Building the Kantorovich potential of three electrons on 6 sites of a kagome lattice

A finite lattice model has three electrons, at most one per site. Along two unit vectors at 60°, the sites are A (1,0), B (2,0), C (3,0), D (4,0), E (1,1), F (0,2):

  A B C D
   E
  F

The Coulomb pair energy 36/r is rounded to w = 36, 21, 18, 14, 12, 10 at squared distances r² = 1, 3, 4, 7, 9, 12. The mean occupations are ρ = A 0.5, B 0.75, C 0.55, D 0.25, E 0.65, F 0.3. A plan is a mixture of configurations (lists of occupied sites) with these means, and V is the least mean repulsion of any plan. No quantum state with these occupations has less.

The pair energies are
   B  C  D  E  F
A 36 18 12 36 21
B    36 18 36 18
C       36 21 14
D          14 10
E             36

Given any potential u on the sites, call a configuration's repulsion minus its sum of u its net energy. If c is the lowest of the 20 net energies, averaging gives V ≥ c + Σ u_i ρ_i. Start from the Hartree potential Σ_{j≠i} w_ij ρ_j, rounded: u = A 70, B 71, C 63, D 51, E 71, F 58. The lowest is ACF, with c = 53 − 70 − 63 − 58 = −138, so V ≥ −138 + 199.2 = 61.2.

If every lowest configuration has at most k electrons in a set S, but ρ(S) > k, raising u on S by δ gains δ(ρ(S) − k), until a fuller configuration ties. Each step scans many sets for an S with a large gain. It lists the configurations that are lowest, then one that ties with them soonest and its present net energy. A site written twice counts double, and is raised by 2δ.
1. S = BCE has ρ = 1.95 but gets 1 from ACF. ACE has 2 there, at 75 − 70 − 63 − 71 = −129, so δ = 9. Now u = (70, 80, 72, 51, 80, 58), c = −147, V ≥ 69.75.
2. S = B has ρ = 0.75 but gets none from ACE, ACF. BDE has 1 there, at 68 − 80 − 51 − 80 = −143, so δ = 4. Now u = (70, 84, 72, 51, 80, 58), c = −147, V ≥ 72.75.
3. S = AB has ρ = 1.25 but gets 1 from ACE, ACF, BDE, BDF. ABD has 2 there, at 66 − 70 − 84 − 51 = −139, so δ = 8. Now u = (78, 92, 72, 51, 80, 58), c = −155, V ≥ 74.75.
4. S = ABEF has ρ = 2.2 but gets 2 from ABD, ACE, ACF, BDE, BDF. ABF has 3 there, at 75 − 78 − 92 − 58 = −153, so δ = 2. Now u = (80, 94, 72, 51, 82, 60), c = −159, V ≥ 75.15.
5. S = BC has ρ = 1.3 but gets 1 from ABD, ABF, ACE, ACF, BDE, BDF. BCF has 2 there, at 68 − 94 − 72 − 60 = −158, so δ = 1. Now u = (80, 95, 73, 51, 82, 60), c = −160, V ≥ 75.45.
6. S = ABBCEEF has ρ = 4.15 but gets at most 4 from ABD, ABF, ACE, ACF, BCF, BDE, BDF. BCE has 5 there, at 93 − 95 − 73 − 82 = −157, so δ = 3. Now u = (83, 101, 76, 51, 88, 63), c = −172, V ≥ 75.9.
7. S = ABCD has ρ = 2.05 but gets 2 from ABF, ACE, BCE, BCF, BDE. ABC has 3 there, at 90 − 83 − 101 − 76 = −170, so δ = 2. Now u = (85, 103, 78, 53, 88, 63), c = −176, V ≥ 76.

The lowest configurations can now be mixed into ρ, and such a plan attains the bound:
probability | configuration | repulsion | sum of u
0.25 | ACE | 18 + 36 + 21 = 75 | 251
0.25 | BDE | 18 + 36 + 14 = 68 | 244
0.2 | ABF | 36 + 21 + 18 = 75 | 251
0.15 | BCE | 36 + 36 + 21 = 93 | 269
0.1 | BCF | 36 + 18 + 14 = 68 | 244
0.05 | ABC | 36 + 18 + 36 = 90 | 266
Hence V = 0.25·75 + 0.25·68 + 0.2·75 + 0.15·93 + 0.1·68 + 0.05·90 = 76, which is 23.44 below the mean field, Σ_{i<j} w_ij ρ_i ρ_j ≈ 99.44. Relative to that 23.44, the gap was 63% initially, 14% after step 2, 3.6% after step 4 and 0.43% after step 6.

Other starting points would have given:
trial potential | u, rounded | lowest | V ≥ | gap
zero | 0, 0, 0, 0, 0, 0 | ADF | 43 | 141%
the Fermi–Amaldi potential, 2/3 of Σ_{j≠i} w_ij ρ_j | 46, 47, 42, 34, 47, 38 | ADF | 56.8 | 82%
the potential of ρ less the one unit of charge nearest the site (its own first) | 52, 62, 47, 28, 58, 33 | ACE | 70.95 | 22%